A donor with 25 nuclei, in a field

An electron spin 1/2 has H = 80 Sᶻ + Σ A S·I (model values, MHz) with 1 × ⁷⁵As (I = 3/2, A = 15) and 24 × ²⁹Si (I = 1/2, A = 12). Bound the lowest energy E at M = Sᶻ + Σ Iᶻ = −10, 0 and 7.

Bounds are rounded outwards (lower ones down, upper ones up), and the pieces' minima and the coefficients in Hψ/ψ are rounded down. Gains and percentages come from the printed bounds.

A star of bonds has no sign problem, so by Perron–Frobenius each group's total spin K is maximal in the lowest state, K = (3/2, 12). Give each a piece A S·K + βSᶻ − μm, with m = Sᶻ + Kᶻ. These sum to H − μM if Σβ = 80 + μ, and then E ≥ μM + the sum of their minima. Their lower Breit–Rabi levels are −A/4 − μm − ½√(A²(K+½)² + 2Aβm + β²), or AK/2 ± β/2 − μm in the stretched states m = ±(K+½). With μ = 0, β = (56, 24) gives E ≥ −41.553 − 89.169 = −130.722 at every M.

Barta's bound is E ≥ min Hψ/ψ for any ψ > 0, with the off-diagonal elements made negative. View a group as 2K qubits with n up, and take ψ = Π zⁿ. To the diagonal energy, flip-flops add −Σ|A|z(2K − n)/2 with the electron up, and −Σ|A|n/(2z) with it down.

M = −10. The basis state Sᶻ = 1/2, Kᶻ = (−3/2, −9) gives E ≤ (80 − 15×3/2 − 12×9)/2 = −25.25. With μ = −4 the minima are:
  A = 15, β = 4, at m = −1: −3.75 − 4 − ½√(30² − 120 + 4²) ≥ −21.857
  A = 12, β = 72, at m = −19/2: −3 − 38 − ½√(150² − 16416 + 72²) ≥ −94.076
So E ≥ −21.857 − 94.076 + 40 = −75.933. With z = (0.3686, 0.2746), Hψ/ψ is at least:
  electron up, Σn = 3: −91.086 + 10.264n₁ + 7.647n₂, least at (0, 3): −68.145
  electron down, Σn = 4: 43.25 − 27.848n₁ − 27.85n₂, least at (0, 4): −68.15
So E ≥ −68.15 by Barta. Diagonalizing 8 states certifies [−67.354, −67.353], with ⟨Kᶻ⟩ ≈ (−1.06, −9.11).

M = 0. The basis state Sᶻ = −1/2, Kᶻ = (3/2, −1) gives E ≤ −(80 + 15×3/2 − 12×1)/2 = −45.25. With μ = −2.4 the minima are:
  A = 15, β = 11, at m = 1: −3.75 + 2.4 − ½√(30² + 330 + 11²) ≥ −19.728
  A = 12, β = 66.6, at m = 1/2: −3 + 1.2 − ½√(150² + 799.2 + 66.6²) ≥ −85.069
So E ≥ −19.728 − 85.069 = −104.797. With z = (1.55, 1.55), Hψ/ψ is at least:
  electron up, Σn = 13: −301.325 + 19.125n₁ + 15.3n₂, least at (0, 13): −102.425
  electron down, Σn = 14: 43.25 − 12.339n₁ − 9.871n₂, least at (3, 11): −102.348
So E ≥ −102.425 by Barta. Diagonalizing 8 states certifies [−98.312, −98.311], with ⟨Kᶻ⟩ ≈ (0.16, 0.05).

M = 7. The basis state Sᶻ = −1/2, Kᶻ = (3/2, 6) gives E ≤ −(80 + 15×3/2 + 12×6)/2 = −87.25. With μ = −2 the minima are:
  A = 15, β = 14, at m = 1: −3.75 + 2 − ½√(30² + 420 + 14²) ≥ −21.218
  A = 12, β = 64, at m = 13/2: −3 + 13 − ½√(150² + 9984 + 64²) ≥ −85.630
So E ≥ −21.218 − 85.630 − 14 = −120.848. With z = (3.567, 4.708), Hψ/ψ is at least:
  electron up, Σn = 20: −801.46 + 34.252n₁ + 34.248n₂, least at (0, 20): −116.5
  electron down, Σn = 21: 43.25 − 9.603n₁ − 7.275n₂, least at (3, 18): −116.509
So E ≥ −116.509 by Barta. Diagonalizing 8 states certifies [−114.971, −114.970], with ⟨Kᶻ⟩ ≈ (0.91, 6.46).

Each bound's distance from the upper end of E's enclosure, relative to that end's gain below the basis state. The last two bounds optimize a log ψ that is quadratic in the n's:
M | gain | pieces | Barta | quadratic, lower | quadratic, upper
−10 | 42.103 | 20% | 1.9% | −67.365 (0.029%) | −67.353 (<0.01%)
0 | 53.061 | 12% | 7.8% | −98.324 (0.025%) | −98.311 (<0.01%)
7 | 27.72 | 21% | 5.6% | −115.011 (0.15%) | −114.970 (<0.01%)